²⁶Na in the p1/2–s1/2–d5/2 shell model with a Gaussian force, spin 0

²⁶Na is modelled as five protons and nine neutrons outside an inert ¹²C core, in the finite basis of the orbits 0p1/2, 1s1/2 and 0d5/2 at ε = 0, 3.1 and 3.9 MeV. They interact only through the force v exp(−r₁₂²/(0.6 b)²), for oscillator orbitals of length b, with v = −60, −60, 12 and 12 MeV in triplet-even, singlet-even, triplet-odd and singlet-odd states. Bound E, the lowest of the 21 levels with spin I = 0 and either parity.

Bounds are rounded outwards (lower ones down, upper ones up). Gaps come from the printed numbers, and each set of other percentages is rounded to sum to 100%, counting any unlisted rest.

Diagonal elements of the interaction V, in MeV:
p1/2–p1/2, J = 0, 1: −1.18, −1.47
p1/2–s1/2, J = 0, 1: −1.64, −1.05 (T = 0) and 0.15, −0.45 (T = 1)
p1/2–d5/2, J = 2, 3: −1.72, −1.21 (T = 0) and 0.10, −0.86 (T = 1)
s1/2–s1/2, J = 0, 1: −1.68, −1.68
s1/2–d5/2, J = 2, 3: −0.43, −1.19 (T = 0) and −0.68, 0.09 (T = 1)
d5/2–d5/2, J = 0…5: −1.99, −1.05, −0.47, −0.71, −0.23, −1.36
Between J = 0 pairs in p1/2, s1/2, d5/2, V ≈ [−1.18, −0.46, −1.42; −0.46, −1.68, −0.66; −1.42, −0.66, −1.99].

Average over all determinants of protons (p1/2)² (s1/2)² (d5/2)¹, neutrons (p1/2)² (s1/2)² (d5/2)⁵. Pair counts times means of the unrounded V, isospin 0 then 1, are 3·(−1.470) + 3·(−1.179) for p1/2–p1/2, 4·(−1.197) + 12·(−0.302) for p1/2–s1/2, 6·(−1.424) + 18·(−0.464) for p1/2–d5/2, 3·(−1.683) + 3·(−1.683) for s1/2–s1/2, 6·(−0.873) + 18·(−0.234) for s1/2–d5/2 and (35/12)·(−1.101) + (145/12)·(−0.426) for d5/2–d5/2. With Σε = 35.8, this centroid, taken without regard to spin, is −25.36.

H is the sum over 91 pairs of V + (ε₁ + ε₂)/13, whose lowest eigenvalues, with their (J, T), are at least −3.052 (0⁺, 1), −2.029 (1⁺, 0), −1.425 (2⁻, 0), −1.407 (0⁻, 0), −1.141 (1⁺, 0), −1.042 (3⁺, 0), −0.910 (3⁻, 0), −0.874 (0⁺, 1) and −0.810 (1⁻, 0). So E ≥ 91·(−3.052) ≥ −277.74. By Yang's bound one pair state holds at most 14·8/(2·20) = 14/5 pairs, so filling the multiplets gives E ≥ (42/5)·(−3.052) + (42/5)·(−2.029) + 14·(−1.425) + (14/5)·(−1.407) + (42/5)·(−1.141) + (98/5)·(−1.042) + (98/5)·(−0.910) + (42/5)·(−0.874) + (7/5)·(−0.810) ≥ −122.89.

Minimizing ⟨H⟩ over two-body density matrices that obey necessary conditions gives a lower bound. Coupled to good angular momentum, the matrix has 30 entries, with ⟨I²⟩ = 0 and ⟨T²⟩ ≥ 6. D, Q and G require ⟨O†O⟩ ≥ 0 for O = aa, a†a† and a†a, and T1 and T2 require ⟨O†O + OO†⟩ ≥ 0 for a†a†a† and a†a†a, in blocks labelled by the rank, parity and isospin of O. Where a row's optimum clearly violates a block not yet imposed, one is named. The last row gives up isospin averaging, to fix exactly Z = 5 valence protons.
conditions | blocks, largest size | E ≥ | gap | violated eigenvalue | time
D | 16, 3 | −211.53 | 5443% | G(1⁺, 0): −16 | 20 ms
DQ | 32, 3 | −47.14 | 650% | G(1⁺, 0): −2.0 | 30 ms
DG | 36, 3 | −33.99 | 267% | Q(3⁺, 0): −0.27 | 40 ms
DQG | 52, 3 | −30.11 | 154% | T2(1/2⁺, 1/2): −0.10 | 50 ms
+T1 | 75, 8 | −30.11 | 154% | T2(1/2⁺, 1/2): −0.10 | 90 ms
+T2 | 102, 24 | −28.83 | 117% | – | 0.3 s
+sharp Z | 110, 48 | −26.35 | 44% | – | 1 s
From above, diagonalization in the better parity sector (172 states, 0.2 s) gives −24.83. So −26.35 ≤ E ≤ −24.83 MeV, with the lower bound from the +sharp Z row, whose own certificate isn't printed. Gaps to that upper bound are shares of 3.43 MeV, the depth of V's lowest eigenvalue.

In the trial state, the DQG certificate's squares make up its gap of 5.28 MeV (Q 56%, G 44%). Of its 20 G blocks, these matter most. Listed, from unrounded values, are the lowest eigenvalue at the DQ optimum, the MeV lost if the block is dropped, its squares' value in the trial state, and the main transitions in its leading square (where that is well determined).
block | eigenvalue | loss | value | transitions
(3⁺, 0) | −0.85 | 2.4 | 1.02 | 71% d5/2→d5/2, 20% d5/2→s1/2, 9% s1/2→d5/2
(1⁺, 0) | −2.00 | 1.4 | 0.14 | –
(5⁺, 0) | −0.33 | 0.63 | 0.26 | 100% d5/2→d5/2
(1⁻, 0) | −1.05 | 0.21 | 0.37 | 92% s1/2→p1/2, 8% p1/2→s1/2
(2⁺, 0) | −0.85 | 0.037 | 0.13 | 64% d5/2→s1/2, 36% s1/2→d5/2
(1⁺, 1) | −0.33 | 0.017 | 0.38 | 55% s1/2→s1/2, 40% p1/2→p1/2, 5% d5/2→d5/2
(3⁻, 0) | −0.46 | 0.0055 | 0.005 | 97% d5/2→p1/2
(0⁺, 1) | 0.09 | 0.0053 | 0.05 | 96% p1/2→p1/2, 4% s1/2→s1/2

The orbits' occupations (uncertified), and the number of pairs in the fullest J = 0 isotriplet:
optimum | p1/2 | s1/2 | d5/2 | pairs
DQ | 3.41 | 2.00 | 8.59 | 10.99
DQG | 3.94 | 3.08 | 6.98 | 3.27
+T1 | 3.94 | 3.08 | 6.98 | 3.27
+T2 | 3.94 | 3.44 | 6.62 | 3.06
diagonalization | 3.97 | 2.22 | 7.81 | 2.99

The lowest level of each of these spins, with the same H, has these two lower bounds and upper bound:
I | DQG | +T2, proton number fixed exactly | E ≤
0 | −30.11 | −26.35 | −24.83
1 | −30.09 | −27.15 | −25.36
2 | −29.97 | −27.50 | −26.15
3 | −29.75 | −27.33 | −26.07
4 | −29.44 | −26.84 | −26.45
5 | −28.96 | −26.11 | −25.70
6 | −28.11 | −24.79 | −23.74
These figures can't order I = 1, 2 or 3 against I = 4. Above the I = 4 level, I = 5 lies at 0.34 to 1.14, I = 0 lies at 0.10 to 2.01 and I = 6 lies at 1.66 to 3.10 MeV.